Ising model on the edge-decorated honeycomb lattice, with J₁, J₂, J₃, J₄, J₅ and J₆

The infinite edge-decorated honeycomb lattice has sites (2,0), (0,2) of type A and (3,0), (1,1), (0,3) of type B, repeated with periods (2,2) and (−2,4), with metric R² = x² + xy + y². Each site has a spin σ = ±1, and H = Σ J σᵢσⱼ, counting each pair once, with couplings labelled by symmetry class.

class | R² | example | pairs per site
1 | 1 | (2,0) to (1,1), A–B | 6/5
2 | 3 | (3,0) to (1,1), B–B | 6/5
3 | 4 | (2,0) to (0,2), A–A | 3/5
4 | 7 | (0,2) to (3,0), A–B | 12/5
5 | 9 | (3,0) to (0,3), B–B | 6/5
6 | 12 | (−2,0) to (0,2), A–A | 6/5

Bound the ground-state energy per site, E₀, for (J₁, J₂, J₃, J₄, J₅, J₆) = (−8, 1, 3, 2, 2, −2), (−3, 1, −1, 1, −1, −1), (5, 3, 5, 2, −3, 3) and (8, 1, 2, −1, −2, 1).

With spatial averages C = ⟨σᵢσⱼ⟩, the energy per site is E = (6/5)J₁C₁ + (6/5)J₂C₂ + (3/5)J₃C₃ + (12/5)J₄C₄ + (6/5)J₅C₅ + (6/5)J₆C₆. An inequality that holds in every state of a small cluster can be averaged over all the cluster's symmetry images. That makes it a linear constraint on these moments in any configuration, periodic or not. Below, a, b, c, … are the values on a cluster's sites, in order, and brackets give the classes of their pairs. Each step adds a constraint that the last optimum violates, and minimizes E again. The steps were picked from a wider search, with the final certificate known.

For (−8, 1, 3, 2, 2, −2), E = −(48/5)C₁ + (6/5)C₂ + (9/5)C₃ + (24/5)C₄ + (12/5)C₅ − (12/5)C₆. Term by term, E ≥ −111/5 at the moments (C₁, C₂, C₃, C₄, C₅, C₆) = (1, −1, −1, −1, −1, 1).
On the triangle a (4,0), b (1,1), c (0,2) [bc in class 1; ab in 4; ac in 6], ⟨(a+b−c)²⟩ = 3 − 2C₁ + 2C₄ − 2C₆ ≥ 1, as the sum is odd, so L₁ = 1 − C₁ + C₄ − C₆ ≥ 0. It was −2 at the last optimum; now linear programming gives E ≥ −87/5 at (1, −1, −1, −1, −1, −1).
On the straight row a (2,0), b (1,1), c (0,2) [ab, bc in 1; ac in 3], (a−b+c)² ≥ 1 gives L₂ = 1 − 2C₁ + C₃ ≥ 0. It was −2; now E ≥ −69/5 at (1, −1, 1, −1, −1, −1).
On (2,0), (3,0), (1,1) [ab, ac in 1; bc in 2], (b+c−a)² ≥ 1 gives L₃ = 1 − 2C₁ + C₂ ≥ 0. It was −2; now E ≥ −57/5 at (1, 1, 1, −1, −1, −1).
On (1,−2), (−2,1), (1,1) [all pairs in class 5], (a+b+c)² ≥ 1 gives L₄ = 1 + 3C₅ ≥ 0. It was −2; now E ≥ −49/5 at (1, 1, 1, −1, −1/3, −1).
On (2,−1), (4,0), (0,2) [ab, ac in 4; bc in 6], (a+b+c)² ≥ 1 gives L₅ = 1 + 2C₄ + C₆ ≥ 0. It was −2; now E ≥ −41/5 at (1, 1, 1, −1/3, −1/3, −1/3).
On (3,0), (1,1), (0,2) [bc in 1; ab in 2; ac in 4], (a−b+c)² ≥ 1 gives L₆ = 1 − C₁ − C₂ + C₄ ≥ 0. It was −4/3; now E ≥ −8 at (1/2, 0, 0, −1/2, −1/3, 0).
The certificate is E + 8 = (63/20)L₁ + (9/5)L₂ + (27/20)L₃ + (4/5)L₄ + (3/4)L₅ + (3/20)L₆, in which no term is negative. From above, a search of periodic cells suggests σ = −1 only where 4x − y ≡ 0, 3, 4, 8, 9, 12 mod 24 (20-site cell). Per cell 6 of 24, 12 of 24, 6 of 12, 36 of 48, 16 of 24 and 12 of 24 pairs are antiparallel, which matches the optimum, so E₀ = −8.
Relative to the ordering energy (a uniformly random configuration’s energy minus this one’s), 8, the gap went 178%, 118%, 73%, 43%, 23%, 2.5%, 0, and dropping one constraint reopens it to 53% (L₁), 23% (L₂), 33% (L₃), 20% (L₄), 13% (L₅) or 2.5% (L₆). For general couplings the multipliers are (3J₁ + 6J₂ + 3J₃ + 18J₄ − 18J₆)/20 on L₁, 3J₃/5 on L₂, (6J₂ + 6J₆ − 9J₁ − 9J₃ − 6J₄)/20 on L₃, 2J₅/5 on L₄, (3J₁ + 6J₂ + 3J₃ + 18J₄ + 6J₆)/20 on L₅ and (6J₆ − 9J₁ − 18J₂ − 9J₃ − 6J₄)/20 on L₆. Varying J₆ alone, the proof holds for −5/2 ≤ J₆ ≤ 3/2. Above 3/2 the structure is beaten by σ = −1 only where x + y ≡ 0, 1, 5 mod 6 (15-site cell), with moments (5/9, 1/9, 1/9, −1/3, −1/3, −1/3).

For (−3, 1, −1, 1, −1, −1), E = −(18/5)C₁ + (6/5)C₂ − (3/5)C₃ + (12/5)C₄ − (6/5)C₅ − (6/5)C₆. With L₁ to L₆, E ≥ −5 at (0, −1, 1, −2/3, 1, 1/3).
On (2,0), (3,0), (0,3) [ab in 1; ac in 4; bc in 5], (a−b+c)² ≥ 1 gives L₇ = 1 − C₁ + C₄ − C₅ ≥ 0. It was −2/3; now E ≥ −21/5 at (0, −1, 1, −2/3, 1/3, 1/3).
On (2,−1), (3,0), (1,1) [all pairs in class 2], (a+b+c)² ≥ 1 gives L₈ = 1 + 3C₂ ≥ 0. It was −2; now E ≥ −19/5 at (1/3, −1/3, 1, −5/9, 1/9, 1/9).
The certificate is E + 19/5 = (6/5)L₁ + (3/5)L₃ + (6/5)L₇ + (1/5)L₈ + (3/5)(1 − C₃). Take σ = −1 only at (1,1), (4,1), (1,4), with periods (6,0), (0,6) (15-site cell). Per cell 6 of 18, 12 of 18, 0 of 9, 12 of 36, 0 of 18 and 0 of 18 pairs are antiparallel, and the moments are (1/3, −1/3, 1, 1/3, 1, 1), so E₀ = −19/5.
Relative to the ordering energy, 19/5, the gap went 32%, 11%, 0, and dropping one constraint reopens it to 42% (L₁), 21% (L₃), 28% (L₇) or 11% (L₈). The simpler choice of σ = +1 everywhere has moments (1, 1, 1, 1, 1, 1), so the certificate's nonzero term is L₈ = 4, and it lies (1/5)·4 = 4/5 above the lower bound.

For (5, 3, 5, 2, −3, 3), E = 6C₁ + (18/5)C₂ + 3C₃ + (24/5)C₄ − (18/5)C₅ + (18/5)C₆. With L₁ to L₈, E ≥ −87/5 at (−1, −1/3, −1, 0, 1, −1).
On the sites of L₂, (a+b+c)² ≥ 1 gives L₉ = 1 + 2C₁ + C₃ ≥ 0. It was −2; now E ≥ −57/5 at (−1, −1/3, 1, 0, 1, −1).
On (2,−2), (−2,0), (0,2) [all pairs in class 6], (a+b+c)² ≥ 1 gives L₁₀ = 1 + 3C₆ ≥ 0. It was −2; now E ≥ −53/5 at (−1, −1/3, 1, −1/3, 1, −1/3).
On the sites of L₇, (a+b−c)² ≥ 1 gives L₁₁ = 1 + C₁ − C₄ − C₅ ≥ 0. It was −2/3, but (−1/3, −1/3, −1/3, −1/3, 1, −1/3) still reaches −53/5.
On a (2,−2), b (2,0), c (4,0), d (1,1), e (0,2) [bd, de in 1; ab, bc, be in 3; ad, cd in 4; ac, ae, ce in 6], ⟨(a+b+c+d+e)²⟩ = 5 + 4C₁ + 6C₃ + 4C₄ + 6C₆ ≥ 1, so L₁₂ = 2 + 2C₁ + 3C₃ + 2C₄ + 3C₆ ≥ 0. It was −4/3; now E ≥ −51/5 at (−1/2, −1/3, 0, −1/2, 1, 0).
On (2,−1), (3,0), (0,2) [ab in 2; ac, bc in 4], (a+b+c)² ≥ 1 gives L₁₃ = 1 + C₂ + 2C₄ ≥ 0. It was −1/3; now E ≥ −47/5 at (−2/3, −1/3, 1/3, −1/3, 2/3, −1/3).
On a (2,−1), b (3,0), c (4,0), d (1,1), e (0,2) [bc, de in 1; ab, ad, bd in 2; ac, ae, be, cd in 4; ce in 6], ⟨(a+b+c+d+e)²⟩ = 5 + 4C₁ + 6C₂ + 8C₄ + 2C₆ ≥ 1, so L₁₄ = 2 + 2C₁ + 3C₂ + 4C₄ + C₆ ≥ 0. It was −2; now E ≥ −201/25 at (−1/5, −1/3, −3/5, −1/5, 1, 1/5).
On a (2,−1), b (2,0), c (3,0), d (1,1), e (0,2) [ab, bc, bd, de in 1; ac, ad, cd in 2; be in 3; ae, ce in 4], ⟨(a+b+c+d+e)²⟩ = 5 + 8C₁ + 6C₂ + 2C₃ + 4C₄ ≥ 1, so L₁₅ = 2 + 4C₁ + 3C₂ + C₃ + 2C₄ ≥ 0. It was −4/5; now E ≥ −39/5 at (−1/2, 1/3, 0, −1/2, 1, 0).
On a (2,−2), b (2,−1), c (2,0), d (3,0), e (4,0), f (1,1), g (0,2) [ab, bc, cd, cf, de, fg in 1; bd, bf, df in 2; ac, ce, cg in 3; ad, af, be, bg, dg, ef in 4; ae, ag, eg in 6], ⟨(a+b+c+d+e+f+g)²⟩ = 7 + 12C₁ + 6C₂ + 6C₃ + 12C₄ + 6C₆ ≥ 1, so L₁₆ = 1 + 2C₁ + C₂ + C₃ + 2C₄ + C₆ ≥ 0. It was −2/3; now E ≥ −7 at (0, −1/3, −1/3, 0, 1, −1/3).
The certificate is E + 7 = (7/20)L₈ + (1/5)L₁₀ + (3/5)L₁₁ + (3/20)L₁₂ + (51/20)L₁₆ + 3(1 − C₅). Take σ = −1 only at (0,−2), (1,−2), (−2,0), (2,0), (−2,1), (1,1), (4,1), (0,2), (4,2), (1,4), (2,4), (1,7), with periods (6,−6), (6,6) (30-site cell). Per cell 18 of 36, 24 of 36, 12 of 18, 36 of 72, 0 of 36 and 24 of 36 pairs are antiparallel, which matches the optimum, so E₀ = −7.
Relative to the ordering energy, 7, the gap went 149%, 63%, 51%, 51%, 46%, 34%, 15%, 11%, 0, and dropping one constraint reopens it to 5.7% (L₈), 5.7% (L₁₀), 5.7% (L₁₁), 1.9% (L₁₂) or 11% (L₁₆). As C₃ = −1/3 + (1/6)L₈ − (1/3)L₁₀ + (1/2)L₁₂ − (1/2)L₁₆, any configuration within ε of E₀ has −1/3 − (5/3)ε ≤ C₃ ≤ −1/3 + (10/3)ε.

For (8, 1, 2, −1, −2, 1), E = (48/5)C₁ + (6/5)C₂ + (6/5)C₃ − (12/5)C₄ − (12/5)C₅ + (6/5)C₆. With L₁ to L₁₆, E ≥ −26/3 at (−1, 1/9, 1, 1/3, −1/3, −1/3).
On the sites of L₃, (a+b+c)² ≥ 1 gives L₁₇ = 1 + 2C₁ + C₂ ≥ 0. It was −8/9; now E ≥ −38/5 at (−1, 1, 1, 1/3, −1/3, −1/3).
On (2,0), (4,0), (0,2) [ab, ac in 3; bc in 6], (b+c−a)² ≥ 1 gives L₁₈ = 1 − 2C₃ + C₆ ≥ 0. It was −4/3; now E ≥ −34/5 at (−2/3, 1/3, 1/3, 2/3, −1/3, −1/3).
On the sites of L₆, (b+c−a)² ≥ 1 gives L₁₉ = 1 + C₁ − C₂ − C₄ ≥ 0. It was −2/3, but (−2/3, 1/3, 1/3, 0, 1/3, −1/3) still reaches −34/5.
On (2,−2), (−3,0), (0,2) [ac in 6; ab, bc in a further class 9, with R² = 19], (a−b+c)² ≥ 1 gives 1 + C₆ − 2C₉ ≥ 0. On a (2,0), b (3,0), c (−2,2), d (0,2), e (0,3) [ab, de in 1; ad, cd in 3; ae, bd, ce in 4; be in 5; ac in 6; bc in 9], ⟨(a+b+c−d−e)²⟩ = 5 + 4C₁ − 4C₃ − 6C₄ − 2C₅ + 2C₆ + 2C₉ ≥ 1, so 2 + 2C₁ − 2C₃ − 3C₄ − C₅ + C₆ + C₉ ≥ 0. Adding these two with weights 1 and 2 cancels C₉ and leaves L₂₀ = 5 + 4C₁ − 4C₃ − 6C₄ − 2C₅ + 3C₆ ≥ 0. It was −2/3; now E ≥ −234/35 at (−5/7, 3/7, 3/7, −1/7, 3/7, −1/7).
The certificate is E + 234/35 = (78/35)L₉ + (72/35)L₁₁ + (12/35)L₁₆ + (6/7)L₁₇ + (12/35)L₁₈ + (6/35)L₂₀. Take σ = −1 only at (0,−3), (3,−3), (1,−2), (−4,0), (−2,0), (2,0), (4,0), (−2,2), (0,2), (5,2), (3,3), (6,3), (0,4), (−2,6), with periods (10,−2), (2,8) (35-site cell). Per cell 36 of 42, 12 of 42, 6 of 21, 48 of 84, 12 of 42 and 24 of 42 pairs are antiparallel, which matches the optimum, so E₀ = −234/35.
Relative to the ordering energy, 234/35, the gap went 30%, 14%, 1.7%, 1.7%, 0, and dropping one constraint reopens it to 4.1% (L₉), 14% (L₁₁), 1.7% (L₁₆), 3.2% (L₁₇) or 1.7% (L₂₀). Dropping just L₁₈ costs nothing. The simpler choice of σ = +1 only at (0,−3), (0,−2), (2,−2), (−3,0), (2,0), (3,0), (−2,1), (0,2), (4,2), (−3,3), (0,3), (2,4), (−1,5), (1,7), with periods (6,−6), (6,6) (30-site cell) has moments (−4/9, −1/9, −1/9, 1/3, 2/9, −1/3), so the certificate's nonzero terms are L₁₆ = 2/9, L₁₈ = 8/9 and L₂₀ = 2/9, and it lies (12/35)·(2/9) + (12/35)·(8/9) + (6/35)·(2/9) = 44/105 above the lower bound.

The searches whose results were kept took 0.4 s.